A ladder of bounds on the lowest ¹A₁′, ³E′ and ¹E′ levels of two electrons on four charges 1/2 (centred triangle, R = 3 bohr)

Two electrons move in the continuum around fixed point charges: X(2), X(3) and X(4) form an equilateral triangle, at a distance R from X(1) at its centre, where R = 3. In atomic units Ĥ = h₁ + h₂ + 1/r₁₂, with h = −∇²/2 − (1/2)/r_X(1) − (1/2)/r_X(2) − (1/2)/r_X(3) − (1/2)/r_X(4). Energies omit the Coulomb energy among the centres, 3·(1/4)/3 + 3·(1/4)/5.196 ≈ 0.394. The point group is D3h, with X(1) at (0, 0, 0), X(2) at (3.00, 0, 0), X(3) at (−1.50, 2.60, 0) and X(4) at (−1.50, −2.60, 0). In each of the sectors ¹A₁′ (totally symmetric), ³E′ (transforming like x) and ¹E′, the levels are E₀ ≤ E₁ ≤ …, with each multiplet counted once. Enclose E₀.

Bounds are rounded outwards (lower ones and ρ down, upper ones up). Percentage gaps come from the printed numbers.

The simplest bound unites the centres. With the hydrogen-like g_A = −∇²/2 − 2/r_A, h = (1/4)g_X(1) + (1/4)g_X(2) + (1/4)g_X(3) + (1/4)g_X(4), so dropping the repulsion and filling each g's shells gives at least −4 for singlets (1s²) and −2.5 for triplets (1s 2s). The states of h below −0.091 are counted by the eigenvalues above 1 of its Birman–Schwinger kernel. Expanding that in 1540 Sturmians, with a bound on the rest, shows that eigenvalue number 31 is at most 0.965, so there are only 30: 7×a₁′ + 6×e′ + 4×a₂″ + 3×e″ + a₂′. Gaussian orbitals |i⟩ approximate those, and 2×e′ + 2×a₁′ + e″ more allow for correlation. Bounds on their residuals prove h ≥ Σ eᵢ|i⟩⟨i| − 0.091(1 − P), where P projects on all 38. These are the main ones used below, with their radius about the centre of charge, their mean inverse distance from each kind of centre (which shows where they sit) and their e:

orbital | √⟨r²⟩ | ⟨1/r_X(1)⟩ | ⟨1/r_X(2)⟩ | e
1a₁′ | 2.55 | 0.60 | 0.34 | −0.6057
1e′ | 3.78 | 0.32 | 0.35 | −0.4157
2a₁′ | 5.26 | 0.36 | 0.24 | −0.2870
2e′ | 5.6 | 0.22 | 0.22 | −0.2321
3a₁′ | 6.3 | 0.20 | 0.19 | −0.2065
3e′ | 8.2 | 0.17 | 0.16 | −0.1864
4e′ | 11 | 0.12 | 0.12 | −0.1278

¹A₁′ has 9·10/2 (a₁′⊗a₁′) + 8·9/2 (e′⊗e′) + 4·5/2 (a₂″⊗a₂″) + 4·5/2 (e″⊗e″) + 1·2/2 (a₂′⊗a₂′) = 102 configurations. ³E′ has 9·8 (a₁′⊗e′) + 8·7/2 (e′⊗e′) + 8·1 (e′⊗a₂′) + 4·4 (a₂″⊗e″) + 4·3/2 (e″⊗e″) = 130 configurations. ¹E′ has 9·8 (a₁′⊗e′) + 8·9/2 (e′⊗e′) + 8·1 (e′⊗a₂′) + 4·4 (a₂″⊗e″) + 4·5/2 (e″⊗e″) = 142 configurations. Without repulsion a configuration has its bare energy, the sum of its e. A state with an electron outside P is only known to lie above −0.6057 − 0.091 = −0.6967, a ceiling on every bound from these orbitals. Bazley's projection restores part of the repulsion: by Cauchy–Schwarz, 1/r₁₂ is at least the operator that is (Q r₁₂ Q)⁻¹ on a set Q of configurations and 0 elsewhere, so that replacement lowers every level.

Alone in Q, a configuration is lifted by 1/⟨r₁₂⟩, which is less than its true ⟨1/r₁₂⟩, while the others stay at their bare energies. The lowest few are:

sector | configuration | bare | ⟨r₁₂⟩ | bare + 1/⟨r₁₂⟩ | ⟨1/r₁₂⟩
¹A₁′ | (1a₁′)² | −0.6057 − 0.6057 = −1.2114 | 3.285 | −0.91 | 0.399
¹A₁′ | 1a₁′ 2a₁′ | −0.6057 − 0.2870 = −0.8927 | 5.207 | −0.70 | 0.297
¹A₁′ | (1e′)² | −0.4157 − 0.4157 = −0.8314 | 4.436 | −0.61 | 0.334
¹A₁′ | 1a₁′ 3a₁′ | −0.6057 − 0.2065 = −0.8122 | 6.340 | −0.65 | 0.196
³E′ | 1a₁′ 1e′ | −0.6057 − 0.4157 = −1.0214 | 4.778 | −0.81 | 0.240
³E′ | 1a₁′ 2e′ | −0.6057 − 0.2321 = −0.8378 | 5.800 | −0.67 | 0.202
³E′ | 1a₁′ 3e′ | −0.6057 − 0.1864 = −0.7921 | 8.050 | −0.67 | 0.149
³E′ | 1a₁′ 4e′ | −0.6057 − 0.1278 = −0.7335 | 10.64 | −0.64 | 0.116
¹E′ | 1a₁′ 1e′ | −0.6057 − 0.4157 = −1.0214 | 3.658 | −0.75 | 0.357
¹E′ | 1a₁′ 2e′ | −0.6057 − 0.2321 = −0.8378 | 5.711 | −0.66 | 0.222
¹E′ | (1e′)² | −0.4157 − 0.4157 = −0.8314 | 4.907 | −0.63 | 0.273
¹E′ | 1a₁′ 3e′ | −0.6057 − 0.1864 = −0.7921 | 7.991 | −0.67 | 0.167

With Q made of all configurations of the lowest orbitals (18 s in all), each sector's first two levels are bounded as follows:

orbitals | size of Q in ¹A₁′ | E₀ ≥ | E₁ ≥ | size of Q in ³E′ | E₀ ≥ | E₁ ≥ | size of Q in ¹E′ | E₀ ≥ | E₁ ≥
1 | 1 | −0.9070 | −0.8927 | 0 | −1.0214 | −0.8378 | 0 | −1.0214 | −0.8378
3 | 2 | −0.9038 | −0.8927 | 1 | −0.8378 | −0.8122 | 2 | −0.8378 | −0.7921
4 | 3 | −0.9027 | −0.8927 | 1 | −0.8378 | −0.8122 | 2 | −0.8378 | −0.7921
5 | 5 | −0.9017 | −0.8122 | 2 | −0.8378 | −0.8091 | 3 | −0.8378 | −0.7921
8 | 10 | −0.9015 | −0.7606 | 7 | −0.8080 | −0.7921 | 9 | −0.7921 | −0.7504
13 | 16 | −0.9007 | −0.7606 | 14 | −0.8070 | −0.7335 | 18 | −0.7529 | −0.7335
18 | 30 | −0.9001 | −0.7229 | 32 | −0.8065 | −0.7273 | 37 | −0.7526 | −0.7273
30 | 66 | −0.8996 | ceiling | 78 | −0.8060 | ceiling | 87 | −0.7523 | ceiling
33 | 81 | −0.8989 | ceiling | 99 | −0.8057 | ceiling | 109 | −0.7514 | ceiling
38 | 102 | −0.8968 | ceiling | 130 | −0.8037 | ceiling | 142 | −0.7497 | ceiling

For a normalized ψ of K symmetrized correlated Gaussians, λ = ⟨Ĥ⟩ is an upper bound and r = (Ĥ − λ)ψ is the residual. If λ < ρ ≤ E₁, then (Ĥ − E₀)(Ĥ − ρ) ≥ 0, which gives Temple's E₀ ≥ λ − ‖r‖²/(ρ − λ). Even with half its kinetic energy, h is certified to stay above −0.77. So with T the electrons' kinetic energy and any s > 0, Ĥ + c ≥ (T + s)/2 for c = 1.54 + s/2. Dividing the product by Ĥ + c discounts the residual's short wavelengths, and gives the weighted bound E₀ ≥ λ − μ(ρ + c)/(ρ − λ) for a certified μ ≥ 2⟨r|(T + s)⁻¹|r⟩. Both norms are rounded up far enough to cover the rounding of λ.

¹A₁′ has ρ = −0.697, s = 0.5 and c = 1.79:

K | λ | ‖r‖² | μ | Temple's bound | weighted bound | seconds
4 | −0.8864 | 0.0561 | 0.0122 | −1.183 | −0.9569 | 0.1
8 | −0.8907 | 0.0303 | 0.00296 | −1.048 | −0.9075 | 0.3
16 | −0.89180 | 0.0156 | 0.000557 | −0.9719 | −0.89493 | 0.7
32 | −0.892005 | 0.00713 | 7.37×10⁻⁵ | −0.9286 | −0.892419 | 2.2
64 | −0.8920309 | 0.00242 | 7.30×10⁻⁶ | −0.9045 | −0.8920719 | 7.4
128 | −0.89203350 | 0.000815 | 7.22×10⁻⁷ | −0.89622 | −0.89203755 | 27
256 | −0.892033724 | 0.000446 | 9.87×10⁻⁸ | −0.89433 | −0.892034278 | 110

In the last row ρ − λ = 0.195033724, so the weighted bound subtracts 9.87×10⁻⁸·1.093/0.195033724 ≤ 0.000000554.

³E′ has ρ = −0.697, s = 0.5 and c = 1.79:

K | λ | ‖r‖² | μ | Temple's bound | weighted bound | seconds
4 | −0.7957 | 0.0490 | 0.0121 | −1.293 | −0.9297 | 0.1
8 | −0.7997 | 0.0313 | 0.00443 | −1.105 | −0.8469 | 0.2
16 | −0.8014 | 0.0171 | 0.00127 | −0.966 | −0.8147 | 0.6
32 | −0.80198 | 0.00847 | 0.000187 | −0.8827 | −0.80393 | 2.0
64 | −0.802056 | 0.00357 | 2.35×10⁻⁵ | −0.8361 | −0.802301 | 7.8
128 | −0.8020647 | 0.00188 | 3.36×10⁻⁶ | −0.8200 | −0.8020997 | 30
256 | −0.80206590 | 0.000724 | 3.98×10⁻⁷ | −0.80896 | −0.80207005 | 120

In the last row ρ − λ = 0.10506590, so the weighted bound subtracts 3.98×10⁻⁷·1.093/0.10506590 ≤ 0.00000415.

¹E′ has ρ = −0.697, s = 0.5 and c = 1.79:

K | λ | ‖r‖² | μ | Temple's bound | weighted bound | seconds
4 | −0.731 | 0.0649 | 0.0293 | −2.64 | −1.673 | 0.1
8 | −0.7410 | 0.0430 | 0.00959 | −1.719 | −0.9793 | 0.3
16 | −0.7452 | 0.0245 | 0.00215 | −1.254 | −0.7940 | 0.7
32 | −0.74613 | 0.0134 | 0.000405 | −1.019 | −0.75515 | 2.1
64 | −0.74627 | 0.00514 | 5.38×10⁻⁵ | −0.851 | −0.74747 | 7.0
128 | −0.746297 | 0.00224 | 7.80×10⁻⁶ | −0.7918 | −0.746470 | 27
256 | −0.7462999 | 0.000875 | 1.10×10⁻⁶ | −0.7641 | −0.7463243 | 110

In the last row ρ − λ = 0.0492999, so the weighted bound subtracts 1.10×10⁻⁶·1.093/0.0492999 ≤ 0.0000244.

Here are the lower bounds together. In brackets is each one's gap to the best upper bound, relative to the ionization energy (the ion's ground energy, from a separate trial function, less this level's upper bound: −0.606 + 0.892 = 0.286 for ¹A₁′, −0.606 + 0.802 = 0.196 for ³E′, −0.606 + 0.746 = 0.140 for ¹E′).

method | ¹A₁′ | ³E′ | ¹E′
united centres | −4 (1087%) | −2.5 (866%) | −4 (2324%)
bare | −1.2114 (112%) | −1.0214 (112%) | −1.0214 (197%)
Bazley, one configuration | −0.9070 (5.2%) | −0.8378 (18%) | −0.8378 (65%)
Bazley, 38 orbitals | −0.8968 (1.7%) | −0.8037 (0.83%) | −0.7497 (2.4%)
Temple | −0.89433 (0.80%) | −0.80896 (3.5%) | −0.7641 (13%)
weighted | −0.892034278 (0.00019%) | −0.80207005 (0.0021%) | −0.7463243 (0.017%)
E₀ ∈ | [−0.892034278, −0.892033724] | [−0.80207005, −0.80206590] | [−0.7463243, −0.7462999]

³E′ − ¹A₁′ is in [0.089963674, 0.089968378], and the first row whose bound on ³E′ proves that order is "Bazley, one configuration". ¹E′ − ¹A₁′ is in [0.145709424, 0.145734378], and the first row whose bound on ¹E′ proves that order is "Bazley, one configuration". Adding at most 0.395 for the centres puts ¹A₁′ below −0.497, at least 0.247 below separated centres with one 1s electron on a charge 1/2 and one 1s electron on another charge 1/2 (−1/8 − 1/8 = −0.25), which is not the only way to break up. Adding at most 0.395 for the centres puts ³E′ below −0.407, at least 0.157 below separated centres with one 1s electron on a charge 1/2 and one 1s electron on another charge 1/2. The lowest triplet is ³E′, as the same methods give ³A₂″ ≥ −0.7193, ³A₁′ ≥ −0.7136 and at least −0.6967 in every other sector. The last trial functions have these means, which are not bounds (Σ runs over the electrons, and equivalent centres are averaged):

state | kinetic energy | r₁₂ | 1/r₁₂ | Σ1/r_X(1) | Σ1/r_X(2)
¹A₁′ | 0.314 | 4.64 | 0.259 | 0.944 | 0.662
³E′ | 0.386 | 5.65 | 0.200 | 0.809 | 0.655
¹E′ | 0.374 | 5.66 | 0.212 | 0.812 | 0.618